The best order of 9 unequal line charges in a linear harmonic trap

9 classical particles move on the x axis: 4 of kind A (charge q = 1, trap energy 0.5x² − 0.2x), 2 of kind B (charge q = 2, trap energy x² + 0.2x) and 3 of kind C (charge q = 4, trap energy 2x² − 2x). A pair at distance r adds −qq′ ln r. Find the order in the ground state, and enclose its energy E₀.

Bounds, including the cost of other orders, are rounded outwards (lower ones down, upper ones up), and the closest rival's energy down and its slack up. Percentages come from the printed bounds.

In a fixed order each pair energy is convex in x′ − x, so it lies above its tangent at trial positions, a constant force qq′/r. The particles then decouple. With G the net force on one from the others and the linear term, minimizing kx²/2 − Gx, where k = q, gives E ≥ E_trial − Σ (kx − G)²/(2k) for that whole order. Take BBAAAACCC at −4.74, −3.43, −2.52, −1.92, −1.35, −0.76, 0.46, 2.37, 4.5. For each later particle, a row gives the distance, the pair energy and the force on that particle.
B₁ | 1.31, −1.080109, 3.053 | 2.22, −1.595014, 0.901 | 2.82, −2.073474, 0.709 | 3.39, −2.44166, 0.59 | 3.98, −2.762564, 0.503 | 5.2, −13.189269, 1.538 | 7.11, −15.692018, 1.125 | 9.24, −17.788335, 0.866
B₂ | 0.91, 0.188621, 2.198 | 1.51, −0.824219, 1.325 | 2.08, −1.464736, 0.962 | 2.67, −1.964157, 0.749 | 3.89, −10.867273, 2.057 | 5.8, −14.062863, 1.379 | 7.93, −16.565224, 1.009
A₃ | 0.6, 0.510826, 1.667 | 1.17, −0.157004, 0.855 | 1.76, −0.565314, 0.568 | 2.98, −4.367693, 1.342 | 4.89, −6.348769, 0.818 | 7.02, −7.795053, 0.57
A₄ | 0.57, 0.562119, 1.754 | 1.16, −0.14842, 0.862 | 2.38, −3.468402, 1.681 | 4.29, −5.825147, 0.932 | 6.42, −7.437672, 0.623
A₅ | 0.59, 0.527633, 1.695 | 1.81, −2.373307, 2.21 | 3.72, −5.254895, 1.075 | 5.85, −7.065767, 0.684
A₆ | 1.22, −0.795403, 3.279 | 3.13, −4.564132, 1.278 | 5.26, −6.640524, 0.76
C₇ | 1.91, −10.353652, 8.377 | 4.04, −22.339915, 3.96
C₈ | 2.13, −12.097952, 7.512
particle | G | kx | slack
B₁ | −9.485 | −9.48 | 6.3×10⁻⁶
B₂ | −6.826 | −6.86 | 0.00029
A₃ | −2.521 | −2.52 | 5.0×10⁻⁷
A₄ | −1.951 | −1.92 | 0.00048
A₅ | −1.303 | −1.35 | 0.0011
A₆ | −0.74 | −0.76 | 0.00020
C₇ | 1.77 | 1.84 | 0.00061
C₈ | 9.472 | 9.48 | 8.0×10⁻⁶
C₉ | 17.984 | 18 | 3.2×10⁻⁵
The rows' pair energies sum to −56.622443 − 45.559851 − 18.723007 − 16.317522 − 14.166336 − 12.000059 − 32.693567 − 12.097952, and the trap adds 77.623950. The minimum for BBAAAACCC is therefore in [−130.5596, −130.5567].

trial for BBAAAACCC | lower | upper | gap/(Σ_pairs qq′)
equal spacing 1.2 from −5.6, matched to the equilibrium | −176 | −111 | 38%
equilibrium rounded to 0.1 | −130.91 | −130.51 | 0.24%
equilibrium rounded to 0.01 | −130.5596 | −130.5567 | 0.0017%
equilibrium rounded to 0.001 | −130.557228 | −130.557205 | 1.4×10⁻⁵%
Here Σ_pairs qq′ = 170.

The closest rival, BABAAACCC, taken at −4.74, −3.68, −2.81, −1.95, −1.36, −0.77, 0.45, 2.37, 4.5, has the unbalanced forces −0.024, −0.003, 0.013, 0.015, −0.003, 0.029, 0.035, −0.055, −0.027, so it can't go below its energy less its slack, −130.270 − 0.002 = −130.272. Certifying all 1260 orders at their equilibria, in interval arithmetic, took 2.1 s. The table has the lowest 14 and the highest two.
rank | order | spacings | E, at least
1 | BBAAAACCC | 1.31, 0.91, 0.60, 0.58, 0.59, 1.21, 1.91, 2.13 | −130.557209
2 | BABAAACCC | 1.06, 0.87, 0.86, 0.59, 0.59, 1.22, 1.91, 2.13 | −130.270
3 | BBAAACACC | 1.32, 0.92, 0.61, 0.60, 1.22, 1.17, 1.27, 2.12 | −130.067
4 | ABBAAACCC | 1.06, 1.19, 0.87, 0.59, 0.59, 1.22, 1.91, 2.13 | −129.989
5 | BAABAACCC | 1.05, 0.65, 0.81, 0.84, 0.61, 1.22, 1.92, 2.13 | −129.963
6 | BABAACACC | 1.07, 0.88, 0.88, 0.62, 1.23, 1.17, 1.27, 2.12 | −129.773
7 | ABABAACCC | 1.06, 0.95, 0.83, 0.85, 0.61, 1.23, 1.92, 2.13 | −129.693
8 | BAAABACCC | 1.05, 0.65, 0.60, 0.78, 0.86, 1.24, 1.92, 2.13 | −129.639
9 | BBAAACCAC | 1.32, 0.92, 0.61, 0.61, 1.23, 1.88, 1.24, 1.43 | −129.598
10 | ABBAACACC | 1.07, 1.19, 0.89, 0.62, 1.23, 1.17, 1.27, 2.12 | −129.49
11 | BBAACAACC | 1.33, 0.93, 0.64, 1.25, 1.12, 0.60, 1.24, 2.12 | −129.46
12 | BAABACACC | 1.06, 0.66, 0.82, 0.88, 1.25, 1.17, 1.27, 2.12 | −129.46
13 | AABBAACCC | 0.81, 0.91, 1.11, 0.86, 0.61, 1.23, 1.92, 2.13 | −129.39
14 | ABAABACCC | 1.06, 0.94, 0.62, 0.79, 0.86, 1.25, 1.92, 2.13 | −129.38
1259 | CCCAAABAB | 2.09, 1.84, 1.06, 0.54, 0.54, 0.74, 0.89, 0.93 | −106.20
1260 | CCCAAAABB | 2.09, 1.84, 1.06, 0.54, 0.53, 0.55, 0.77, 1.22 | −105.79
The first equilibrium's energy is at most −130.557208. So −130.557209 ≤ E₀ ≤ −130.557208, and the ground state is BBAAAACCC. Any other order costs at least 0.28 more, about 0.16% of Σ_pairs qq′.